Temple and Lehmann bounds for a sum of two powers in the s wave

In the continuum in three dimensions, H = −∇² + V(r) (ħ = 1, mass ½), with V(r) = r − 4/√r. Bound the lowest level E with ℓ = 0, using N-term polynomials in r times r e^(−1.25r) or in r² times r e^(−0.5r²) as reduced radial functions. Errors are relative to the kinetic energy.

Bounds are rounded outwards (lower ones down, upper ones up), and Temple's parameter ρ is rounded down. Errors and the gap come from the printed numbers.

Temple's bound, E ≥ ⟨H⟩ − σ²/(ρ − ⟨H⟩) with σ² = ⟨H²⟩ − ⟨H⟩², follows from (H − E)(H − ρ) ≥ 0. It needs a ρ above ⟨H⟩ and no higher than the rest of this sector's spectrum. Interval arithmetic shows V ≥ 1.784 − 0.04788784/sinh²(0.52r) − 7.02077376 sech²(0.52r). That Pöschl–Teller potential, a constant plus α²s(s − 1)/sinh²(αr) − α²b(b + 1) sech²(αr) with α = 0.52, s = 0.77 and b = 4.62, adds −α²(b − s − 2n)² to that constant for n nodes. It therefore has its second level at 1.784 − (0.52·1.85)² ≈ 0.859, so take ρ = 0.8. For reference, node counting gives −1.5421844 < E < −1.5421843, with a kinetic energy near 1.61. The tables give the N-term Ritz upper bound, that state's variance and Temple bound, and Lehmann's lower bound. Brackets give errors from the middle of the node count's interval.

For u = r e^(−1.25r), Hu/u = 2.5/r − 4/√r − 1.5625 + r. ⟨1/r⟩ = 5/4 = 1.25, ⟨1/√r⟩ = 3√10 √π/16 ≈ 1.050936 and ⟨r⟩ = 6/5 = 1.2, so ⟨H⟩ ≈ −1.44124. The square is 6.25/r² − 20/r^(3/2) + 8.1875/r + 12.5/√r + 7.44140625 − 8√r − 3.125r + r², so ⟨H²⟩ ≈ 19.531 − 35.031 + 10.234 + 13.137 + 7.441 − 8.407 − 3.750 + 1.920 ≈ 5.075 and σ² ≈ 2.998. Temple subtracts 2.998/2.241 ≈ 1.338.
With u normalized and ru added, the matrices of 1, H and H² are S ≈ [[1, 1.2], [1.2, 1.92]], H ≈ [[−1.44124, −1.65874], [−1.65874, −1.04524]] and G ≈ [[5.07505, −0.192193], [−0.192193, 7.48555]]. From the unrounded entries, Ritz's equation is λ² − 0.351158λ − 2.59372 ≈ 0. Lehmann's bound, the best Temple bound in the span, is the root below ρ of det(G − ρH − λ(H − ρS)), here λ² − 26.8347λ − 47.1183 ≈ 0.
N | Ritz | its σ² | its Temple bound | Lehmann
1 | −1.44 (6.3%) | 3.00 | −2.78 (77%) | −2.78 (77%)
2 | −1.444 (6.1%) | 3.59 | −3.05 (94%) | −1.66 (7.3%)
3 | −1.517 (1.6%) | 0.721 | −1.83 (18%) | −1.571 (1.8%)
4 | −1.5407 (0.092%) | 0.0363 | −1.557 (0.92%) | −1.5480 (0.36%)
6 | −1.54206 (0.0077%) | 0.00707 | −1.5451 (0.18%) | −1.5449 (0.17%)
8 | −1.542169 (0.00095%) | 0.0162 | −1.5491 (0.43%) | −1.5447 (0.16%)
At N = 8 (0.1 s), the Ritz state's innermost 1% of probability carries 98% of σ², and its outermost 1% carries under 1%. The node count's ρ = 1.15 would take Lehmann's bound to −1.5438 (0.10%).

For u = r e^(−0.5r²), Hu/u = −4/√r + 3 + r − r². ⟨1/√r⟩ ≈ 1.0227657, ⟨r⟩ = 2/√π ≈ 1.1283792 and ⟨r²⟩ = 3/2 = 1.5, so ⟨H⟩ ≈ −1.46268. The square is 16/r − 24/√r + 9 − 8√r + 6r + 8r^(3/2) − 5r² − 2r³ + r⁴, so ⟨H²⟩ ≈ 18.05407 − 24.54638 + 9.00000 − 8.29641 + 6.77028 + 10.22766 − 7.50000 − 4.51352 + 3.75000 ≈ 2.9457 and σ² ≈ 0.8063. Temple subtracts 0.8063/2.263 ≈ 0.3563.
Adding r²u gives S ≈ [[1, 1.5], [1.5, 3.75]], H ≈ [[−1.46268, −2.10707], [−2.10707, −0.610839]] and G ≈ [[2.9457, 4.08743], [4.08743, 11.9798]]. From the unrounded entries, Ritz's equation is λ² − 0.150205λ − 2.36419 ≈ 0. Lehmann's is λ² − 1.76751λ − 6.50266 ≈ 0.
N | Ritz | its σ² | its Temple bound | Lehmann
1 | −1.462 (5.0%) | 0.806 | −1.82 (17%) | −1.82 (17%)
2 | −1.464 (4.9%) | 0.815 | −1.83 (18%) | −1.82 (17%)
3 | −1.518 (1.5%) | 0.512 | −1.74 (12%) | −1.69 (9.2%)
4 | −1.524 (1.1%) | 0.458 | −1.73 (12%) | −1.69 (9.2%)
6 | −1.5341 (0.50%) | 0.324 | −1.68 (8.6%) | −1.65 (6.7%)
8 | −1.5376 (0.28%) | 0.252 | −1.65 (6.7%) | −1.628 (5.3%)
At N = 8 (0.1 s), the Ritz state's innermost 1% of probability carries 66% of σ², and its outermost 1% carries 3%.

With ρ = 0.8, the tables give at best −1.5447 ≤ E ≤ −1.542169, a gap of 0.16%.